A quantum dot of 23 unit cubes in three layers

Layer 1:
· A B C
D E F G
H I J K

Layer 2:
· · · ·
L M N ·
O P Q ·

Layer 3:
· · · ·
R S T ·
U V W ·

Layers are stacked along z, with x to the right and y up the page. Bound the lowest eigenvalue λ of the continuum −∇² in the union of A to W, with ψ = 0 on its surface. How much does λ rise when one cube is removed?

Bounds, including those on each rise, are rounded outwards (lower ones down, upper ones up). Gaps and rises come from the printed bounds.

Enlarging the dot lowers λ, so the enclosing 4×3×3 box gives λ ≥ π²(1/16 + 1/9 + 1/9) ≥ 2.810. The ball of the same volume 23, with a radius just under 1.7642, lies lower too (Faber–Krahn), so λ ≥ π²/1.7642² ≥ 3.171. Along a wall-to-wall chord of length ℓ, the kinetic energy is at least π²/ℓ² per unit probability. Summed over the axis-parallel chords through a point, 1/ℓ² is 1/16 + 1/9 + 1/9 = 41/144 in E, F, I and J; 1/16 + 1/9 + 1/4 = 61/144 in D and H; 1/9 + 1/9 + 1/4 = 17/36 in L, M, N, O, P, Q, R, S, T, U, V and W; 1/16 + 1/9 + 1 = 169/144 in G and K; 1/9 + 1/9 + 1 = 11/9 in A, B and C. So λ ≥ 41π²/144 ≥ 2.810.

A plane section, which costs at least its own lowest level (certified separately), can replace two of the chords. Each cube then pays for its section and for the chord normal to it.

normal | sections and their lower bounds | a cheapest cube | λ ≥
x | AEIMPSV, BFJNQTW 3.47; DHLORU 3.56; CGK 10.96 | E: 3.47 + π²/16 | 4.08
y | DEFGLMNRST, HIJKOPQUVW 2.17; ABC 10.96 | E: 2.17 + π²/9 | 3.26
z | ABCDEFGHIJK 1.94; LMNOPQ, RSTUVW 3.56 | D: 1.94 + π²/9 | 3.03

The inscribed 3×2×3 box DEFHIJLMNOPQRSTUVW gives λ ≤ 17π²/36 ≤ 4.661. A better trial state mixes the normalized ground states of three boxes, each extended by zero: u₁ on DEFHIJLMNOPQRSTUVW (3×2×3, level 4.661), u₂ on ABCEFGIJK (3×3×1, level 12.07) and u₃ on DEFGHIJK (4×2×1, level 12.96). Where they overlap, (∫uᵢuⱼ, ∫∇uᵢ·∇uⱼ) is (0.176, 0.406) for u₁u₂; (0.320, 1.33) for u₁u₃; (0.723, 8.36) for u₂u₃. These are rounded to the safe side, and ψ = 50u₁ + 4u₂ − u₃ has ∫ψ² ≥ 2549.616 and ∫|∇ψ|² ≤ 11821.1, so λ ≤ 4.637.

Hersch's method gives each shared face its own number p, and adds p∫ψ² over that face to the energy on one side and −p∫ψ² on the other, which changes nothing in total. Each cube then separates into intervals with these Robin coefficients at their ends (∞ at walls), and λ is at least the lowest cube's level. The table gives each interval's two coefficients and its ground state, with rounded constants and coordinates measured within the cube, and adds up the exact levels, each rounded down.

cube | x ends: ground state | y | z | level ≥
A | (∞, 0.61): sin(1.88x) | (−3, ∞): sinh(2.98(1−y)) | (∞, ∞): sin(πz) | 3.549 − 8.909 + 9.869 = 4.509
B | (−0.61, 1.81): sin(0.262(1−x) + 0.14) | (−2.37, ∞): sinh(2.33(1−y)) | (∞, ∞): sin(πz) | 0.068 − 5.407 + 9.869 = 4.530
C | (−1.81, ∞): sinh(1.69(1−x)) | (−1.72, ∞): sinh(1.58(1−y)) | (∞, ∞): sin(πz) | −2.860 − 2.497 + 9.869 = 4.512
D | (∞, −0.84): sin(0.682x) | (0.11, ∞): sin(1.64(1−y)) | (∞, −0.49): sin(1.18z) | 0.464 + 2.682 + 1.382 = 4.528
E | (0.84, 0.45): cos(1.07x − 0.67) | (0.07, 3): sin(1.24(1−y) + 0.39) | (∞, −0.29): sin(1.36z) | 1.137 + 1.528 + 1.851 = 4.516
F | (−0.45, 2.61): sin(0.751(1−x) + 0.28) | (0.12, 2.37): sin(1.20(1−y) + 0.47) | (∞, 0.02): sin(1.58z) | 0.563 + 1.442 + 2.507 = 4.512
G | (−2.61, ∞): sinh(2.58(1−x)) | (0.18, 1.72): sin(1.14(1−y) + 0.59) | (∞, ∞): sin(πz) | −6.658 + 1.302 + 9.869 = 4.513
H | (∞, −0.62): sin(1.03x) | (∞, −0.11): sin(1.50y) | (∞, −0.56): sin(1.10z) | 1.057 + 2.242 + 1.209 = 4.508
I | (0.62, 0.48): cos(1.00x − 0.55) | (∞, −0.07): sin(1.52y) | (∞, −0.57): sin(1.09z) | 1.002 + 2.325 + 1.184 = 4.511
J | (−0.48, 2.75): sin(0.730(1−x) + 0.26) | (∞, −0.12): sin(1.49y) | (∞, −0.33): sin(1.33z) | 0.532 + 2.221 + 1.761 = 4.514
K | (−2.75, ∞): sinh(2.73(1−x)) | (∞, −0.18): sin(1.45y) | (∞, ∞): sin(πz) | −7.435 + 2.093 + 9.869 = 4.527
L | (∞, −0.66): sin(0.976x) | (0.03, ∞): sin(1.59(1−y)) | (0.49, 0.64): cos(1.01z − 0.45) | 0.953 + 2.527 + 1.027 = 4.507
M | (0.66, 0.5): cos(1.03x − 0.57) | (0.07, ∞): sin(1.61(1−y)) | (0.29, 0.65): cos(0.920z − 0.31) | 1.051 + 2.605 + 0.846 = 4.502
N | (−0.5, ∞): sin(1.17(1−x)) | (0.09, ∞): sin(1.63(1−y)) | (−0.02, 0.65): cos(0.712z + 0.028) | 1.358 + 2.644 + 0.506 = 4.508
O | (∞, −0.64): sin(1.00x) | (∞, −0.03): sin(1.55y) | (0.56, 0.65): cos(1.05z − 0.49) | 1.005 + 2.407 + 1.095 = 4.507
P | (0.64, 0.52): cos(1.03x − 0.56) | (∞, −0.07): sin(1.52y) | (0.57, 0.68): cos(1.06z − 0.49) | 1.053 + 2.325 + 1.127 = 4.505
Q | (−0.52, ∞): sin(1.14(1−x)) | (∞, −0.09): sin(1.51y) | (0.33, 0.69): cos(0.957z − 0.33) | 1.309 + 2.284 + 0.915 = 4.508
R | (∞, −0.62): sin(1.03x) | (0, ∞): cos(πy/2) | (−0.64, ∞): sin(1.00(1−z)) | 1.057 + 2.467 + 1.005 = 4.529
S | (0.62, 0.6): cos(1.05x − 0.53) | (−0.02, ∞): sin(1.56(1−y)) | (−0.65, ∞): sin(0.990(1−z)) | 1.105 + 2.427 + 0.979 = 4.511
T | (−0.6, ∞): sin(1.05(1−x)) | (−0.02, ∞): sin(1.56(1−y)) | (−0.65, ∞): sin(0.990(1−z)) | 1.108 + 2.427 + 0.979 = 4.514
U | (∞, −0.62): sin(1.03x) | (∞, 0): sin(πy/2) | (−0.65, ∞): sin(0.990(1−z)) | 1.057 + 2.467 + 0.979 = 4.503
V | (0.62, 0.59): cos(1.05x − 0.53) | (∞, 0.02): sin(1.58y) | (−0.68, ∞): sin(0.949(1−z)) | 1.097 + 2.507 + 0.900 = 4.504
W | (−0.59, ∞): sin(1.06(1−x)) | (∞, 0.02): sin(1.58y) | (−0.69, ∞): sin(0.935(1−z)) | 1.133 + 2.507 + 0.874 = 4.514

Hence λ ≥ 4.502, set by M, which beats the planes' 4.08. Subdividing tightens this. Each row below uses the optimal p on its grid for the lower bound, and Rayleigh–Ritz with piecewise triquadratic functions for the upper one. Graded parts grow as 1:3:5 from both ends.

parts per side | numbers p | functions | lower | upper | gap/upper | time
1 | 41 | 91 | 4.509 | 4.617 | 2.3% | 20 ms
2 equal | 440 | 1063 | 4.538 | 4.586 | 1.0% | 90 ms
4 equal | 3968 | 10063 | 4.558 | 4.581 | 0.50% | 1.6 s
4 graded | 3968 | 10063 | 4.564 | 4.579 | 0.33% | 1.7 s
6 graded | 13896 | 35831 | 4.5706 | 4.5780 | 0.16% | 18 s

Removing a cube can only raise λ. The same method encloses the new level, here for seven of the cubes, favouring the well-occupied ones, beside the (uncertified) probability that each held before. Rises are measured from [4.5706, 4.5780].

removed | probability | lower | upper | rise
E | 7.2% | 5.591 | 5.640 | 22% to 24%
M | 18% | 8.31 | 8.58 | 81% to 88%
N | 6.3% | 5.560 | 5.613 | 21% to 23%
O | 5.5% | 5.416 | 5.483 | 18% to 20%
P | 18% | 7.95 | 8.22 | 73% to 80%
Q | 6.0% | 5.530 | 5.589 | 20% to 23%
V | 5.4% | 5.389 | 5.456 | 17% to 20%